Ground-state bootstrap of a chain of quartic oscillators

On the whole of ℝ³, with ħ = 1, H = ½(p_x² + p_y² + p_z²) + V and
  V = 0.1(x⁴ + y⁴ + z⁴) + 0.5(x²y² + y²z²).
Bound the ground energy E₀ on both sides.

Bounds, including derived ones, are rounded outwards (lower ones down, upper ones up). Widths, growth factors and percentages come from the printed numbers, and keep two significant digits.

Expanded, V = 0.1x⁴ + 0.5x²y² + 0.1y⁴ + 0.5y²z² + 0.1z⁴. The ground state is invariant under z → −z, y → −y, x → −x and (x, z) → (z, x). The partial derivatives of V are
  V_x = 0.4x³ + xy²
  V_y = x²y + 0.4y³ + yz²
  V_z = y²z + 0.4z³
Stationarity, ⟨[H, O]⟩ = 0, gives
  O = xp_x: ⟨p_x²⟩ = 0.4⟨x⁴⟩ + ⟨x²y²⟩
  O = yp_y: ⟨p_y²⟩ = ⟨x²y²⟩ + 0.4⟨y⁴⟩ + ⟨y²z²⟩
So E₀ = ⟨ε⟩, with ε = 0.3x⁴ + 1.5x²y² + 0.3y⁴ + 1.5y²z² + 0.3z⁴.

Every state has ⟨O†O⟩ ≥ 0, and the ground state also has ⟨O†[H, O]⟩ ≥ 0, as O cannot lower its energy. For O = ∂_x + W, with a polynomial W, these are ⟨P⟩ ≥ 0 and ⟨N⟩ ≥ 0, where
  P = xV_x + W² − W_x, N = ½V_xx − 2WV_x + 0.5|∇W|², and likewise in the other variables.

From below:
  O = ∂_x + 0.7x: P₁ = 0.4x⁴ + x²y² + 0.49x² − 0.7
  O = ∂_y + 0.8y: P₂ = x²y² + 0.4y⁴ + y²z² + 0.64y² − 0.8
  O = ∂_z + 0.7z: P₃ = y²z² + 0.4z⁴ + 0.49z² − 0.7
  ε − 0.5P₁ − 0.5P₂ − 0.5P₃ = 0.1x⁴ + 0.5x²y² + 0.1y⁴ + 0.5y²z² + 0.1z⁴ − 0.245x² − 0.32y² − 0.245z² + 1.1
This equals 0.79 + 0.37x²y² + 0.37y²z² + vᵀGv, where the positive pivots of G's Gaussian elimination show that it is a sum of squares:
  v = (z², y², x², 1), G = [0.1, 0.065, 0, −0.1225; 0.065, 0.1, 0.065, −0.16; 0, 0.065, 0.1, −0.1225; −0.1225, −0.16, −0.1225, 0.31], pivots ≈ 0.10, 0.058, 0.027, 0.0098
Hence E₀ ≥ 0.79.

From above:
  O = ∂_x + 1.5x: N₄ = −1.2x⁴ − 3x²y² + 0.6x² + 0.5y² + 1.125
  O = ∂_y + 1.8y: N₅ = −3.6x²y² − 1.44y⁴ − 3.6y²z² + 0.5x² + 0.6y² + 0.5z² + 1.62
  O = ∂_z + 1.5z: N₆ = −3y²z² − 1.2z⁴ + 0.5y² + 0.6z² + 1.125
  −ε − 0.33N₄ − 0.28N₅ − 0.33N₆ = 0.096x⁴ + 0.498x²y² + 0.1032y⁴ + 0.498y²z² + 0.096z⁴ − 0.338x² − 0.498y² − 0.338z² − 1.1961
This equals −1.82 + 0.36x²y² + 0.36y²z² + vᵀGv:
  v = (z², y², x², 1), G = [0.096, 0.069, 0, −0.169; 0.069, 0.1032, 0.069, −0.249; 0, 0.069, 0.096, −0.169; −0.169, −0.249, −0.169, 0.6239], pivots ≈ 0.096, 0.054, 0.0072, 0.020
Hence E₀ ≤ 1.82.

Give weight 1 to x, y and z and weight 2 to each momentum. Both conditions, for all O up to a total weight, and stationarity, for products of two such O, form a semidefinite program in the moments. Its least and greatest ⟨H⟩ bound E₀, and its duals are checked exactly. The width between the bounds is relative to the zero-point energy, E₀ − min V ≈ 1.19.

constraints | free moments | lower | upper | width | seconds
⟨V⟩ with position moments only | 6 | 0 | none | — | 0.04
weight 2, without ⟨O†[H, O]⟩ ≥ 0 | 6 | 0.817 | none | — | 0.05
weight 2 (13 operators) | 6 | 0.817 | 1.794 | 0.82 | 0.09
weight 3 (32 operators) | 14 | 1.1867 | 1.226 | 0.033 | 0.2
weight 4 (71 operators) | 27 | 1.189821 | 1.19041 | 4.9×10⁻⁴ | 0.4
weight 5 (140 operators) | 49 | 1.18985066 | 1.1898523 | 1.4×10⁻⁶ | 1
weight 6 (259 operators) | 81 | 1.18985086 | 1.18985088 | 1.7×10⁻⁸ | 6

Trial states give E₀ ≤ 1.204 (Hartree product) and E₀ ≤ 1.18985088 (24 oscillator states a variable). The bootstrap's upper bound passes the first at weight 4.

With constraints left out at weight 4, each bound's distance from the opposite end of the best interval, [1.18985086, 1.18985088], grows by the factor in brackets:

restriction | lower | upper
momenta appear in no product | 1.1824 (×250) | 1.687 (×890)
no product of two momenta | 1.18958 (×9.1) | 1.19048 (×1.1)
no O above weight 2 mixes three variables | 1.189811 (×1.3) | 1.1910 (×2.1)
⟨O†O⟩ only without momenta | 0.960 (×7700) | 1.284 (×170)
⟨O†O⟩ only to weight 3 | 1.1868 (×100) | 1.202 (×22)

The same constraints bound other means. The further columns are uncertified.

mean of | certified at weight 4 | a loose optimum at weight 2, without ⟨O†[H, O]⟩ ≥ 0 | Hartree product state
x² | [0.5153, 0.5166] | 0.7318 | 0.51
y² | [0.4256, 0.4272] | 0.62 | 0.41
x²y² | [0.19327, 0.19413] | 0 within 10⁻⁴ | 0.21
x²z² | [0.2682, 0.2711] | 0.85 | 0.26
x⁴ | [0.7485, 0.7510] | 0.8540 | 0.72
p_x² | [0.49343, 0.49380] | 0.34 | 0.50

The loose optimum has ⟨x⁴⟩/⟨x²⟩² = 1.59, while the true ratio is in [2.804, 2.829]. The covariance of x² and y² is in [−0.0275, −0.0251], so they are anticorrelated. A Gaussian with variances 0.5, 0.41 and 0.5 gives E₀ ≤ 1.2104, above the best upper bound by 1.7% of the zero-point energy.